Closed-form bounds for a benzenoid C₃₄H₂₀ hydrocarbon of eight rings in the Hubbard model

The molecule is C₃₄H₂₀, with the SMILES c1ccc2c(c1)ccc1cc3cc4c5ccccc5c5ccc6ccccc6c5c4cc3cc12. Its 34 carbons, numbered in that order, have one π orbital each, and the 41 bonds are 1–2–3–4–5–6, 7–8–…–34, 1–6, 4–34, 5–7, 9–34, 11–32, 13–30, 14–19, 20–29 and 23–28. The Hamiltonian is H = −t Σ hᵢⱼ + U Σ nᵢ↑nᵢ↓, where hᵢⱼ = Σσ (c†ᵢσ cⱼσ + h.c.) hops along a bond. Here t = 1 and U = 2, so energies are in units of t.

We bracket E₀, the lowest energy of this finite lattice model with 34 π electrons, from the bond graph and its spectrum. Working figures are rounded, while bounds come from interval arithmetic.

Bounds are rounded outwards (lower ones down, upper ones up), and working figures to the nearest. Gaps and percentages come from the printed bounds.

The graph is bipartite, with the 17 atoms 1, 3, 5, 8, 10, 12, 14, 16, 18, 20, 22, 24, 26, 28, 30, 32 and 34 on one sublattice and 17 on the other, so by Lieb's theorem the ground state has spin 0. Its adjacency matrix A has no zero eigenvalues, and the eigenvalues are ±x, where y = x² solves y¹⁷ − 41y¹⁶ + 758y¹⁵ − … − 2116 = 0. So x = 2.6026, 2.4518, 2.2196, 2.1074, 1.8052, 1.6933, 1.5336, 1.4462, 1.3083, 1.2783, 1.2035, 1, 0.9241, 0.8200, 0.6805, 0.6019 and 0.3640. Dropping the repulsion gives E₀ ≥ −2Σx ≥ −48.081.

Langer and Mattis's bound splits H − 17 by spin, into two copies of Tσ + 0.5Σsᵢ(nᵢσ − ½), where Tσ is one spin's hopping and sᵢ = 2nᵢ,−σ − 1 = ±1 is conserved. With s the diagonal matrix of those signs, each is at least −½tr√(A² + 0.25 − 0.5(As + sA)). Changing sign on one sublattice reverses only the last term, so by concavity it can be dropped:
E₀ ≥ 17 − tr√(A² + 0.25) ≈ 17 − 2(2.6502 + 2.5023 + 2.2752 + 2.1659 + 1.8732 + 1.7656 + 1.6130 + 1.5302 + 1.4006 + 1.3726 + 1.3032 + 1.1180 + 1.0507 + 0.9604 + 0.8444 + 0.7825 + 0.6185) = −34.6530, and the certified bound is E₀ ≥ −34.653.

Counting closed walks avoids the eigenvalues. From tr A² = 82, Jensen's inequality gives E₀ ≥ 17 − 34√(41/17 + 0.25) ≥ −38.471. The graph has 41 bonds, 62 two-bond paths, 95 three-bond paths, 14 three-armed stars and eight 6-cycles, so tr A⁴ = 2×41 + 4×62 = 330 and tr A⁶ = 2×41 + 12×62 + 6×95 + 12×14 + 12×8 = 1660. The Gauss rule with these moments of y = x² has nodes at the roots of 1124y² − 7345y + 6805, 1.11763 and 5.41707, with weights 23.76596 and 10.23404. It can only overestimate √(y + 0.25), whose fourth derivative is negative, so E₀ ≥ −35.157, which recovers 87% of the 3.818 that Jensen lost.

From above, the free determinant has double occupancy 1/4 on each atom, so E₀ ≤ 17 − 2Σx ≤ −31.080.

The free determinant Φ can also be mixed with Σ(nᵢ↑ − ½)(nᵢ↓ − ½)Φ. Φ's bond orders pᵢⱼ = (sign A)ᵢⱼ run from 0.426 on 13–14 to 0.783 on 7–8. Before rounding, they have Σp⁴ = 5.6660 over all pairs and Σp³ = 8.8267 over bonds. By Wick's theorem the new state has norm² v = (34 + 2×5.6660)/16 = 2.8333, and lies (48.0806 + 2×8.8267)/(4v) = 5.8001 above Φ. This two-state mixture has about −31.0806 + 2.90005 − √(2.90005² + 4v), and gives E₀ ≤ −32.623.

With the two-state mixture, −34.653 ≤ E₀ ≤ −32.623, a gap of 6.2% of that state's binding energy from separate atoms. Redoing the closed-form constructions at other U gives:

U | E₀ ≥ | ≤ free determinant | ≤ two-state mixture | gap to the best of these
0.25 | −46.017 | −45.955 | −45.985 | 0.070%
0.5 | −44.075 | −43.830 | −43.949 | 0.29%
1 | −40.536 | −39.580 | −40.033 | 1.3%
3 | −30.026 | −22.580 | −25.503 | 18%
4 | −26.334 | −14.080 | −18.510 | 42%